Frustrating spins 2 on a tetrahedron with a dangling site

All 5 sites have spin s = 2. H = Σ J Sᵢ·Sⱼ over 7 bonds:
J = 1 on 1–2, 1–4, 2–3, 3–4
J = −1 on 4–5
J = x on 1–3, 2–4
As x rises from 0, bound the first point x* at which the ground state's total spin changes.

Bounds are rounded outwards (lower ones down, upper ones up), and the intercepts and slopes of the states' lines are rounded up.

Write H = A + xB. For x ≤ 0, Lieb–Mattis applies to the sublattices {1,3} and {2,4,5}, of spins 2×2 = 4 and 3×2 = 6, so S = 2. Let E be the lowest energy with S = 2, and F that of the other 10 sectors. Certified diagonalization (<0.1 s) gives, at x = 0:
S | multiplets | energy ≥ | slope ⟨B⟩ ≤
0 | 16 | −17.001 | 6.001
1 | 45 | −20.325 | 6.759
2 | 65 | −23.109 | 7.970
3 | 70 | −21.669 | 7.932
4 | 64 | −19.554 | 7.895
5 | 51 | −16.639 | 7.870
The 5 sectors left out have energy ≥ −12.835.

Split B into solvable pieces:
  S₁·S₃ ≥ −2×(2 + 1) = −6
  S₂·S₄ ≥ −2×(2 + 1) = −6
So B ≥ −6 − 6 = −12. By Weyl, F ≥ −21.669 − 12x while E's state at x = 0 gives E ≤ −23.108 + 7.97x, so x* ≥ 1.439/19.97 ≥ 0.0720.

E and F are concave, so they lie above their chords and below their states' lines ⟨A⟩ + x⟨B⟩. The spin holds while one of E's lines is under F's chords, and has changed once one of F's lines is under E's chords.
x = 2: E ≥ −26.694 with line −3.593 − 11.55x, and F ≥ −24.997 (S = 1) with line −4.093 − 10.451x.
  −23.108 + 7.97x minus F's chord is −1.439 at 0 and 17.829 at 2, so x* ≥ 2×1.439/19.268 ≥ 0.14.
x = 1: E ≥ −15.222 with line −3.842 − 11.378x, and F ≥ −14.663 (S = 1) with line −4.48 − 10.181x.
  [0, 1] is safe: at worst, where two of E's lines meet at 19.266/19.348, −15.171 < −14.693.
  [1, 2] is safe: at worst, at 1, −15.220 < −14.663.

So S = 2 for every x up to 2, and x* is larger, if it exists. Classical spins start to cant near 1.00. Further diagonalization finds a ground state with S = 2 at x = 3, 5 and 10.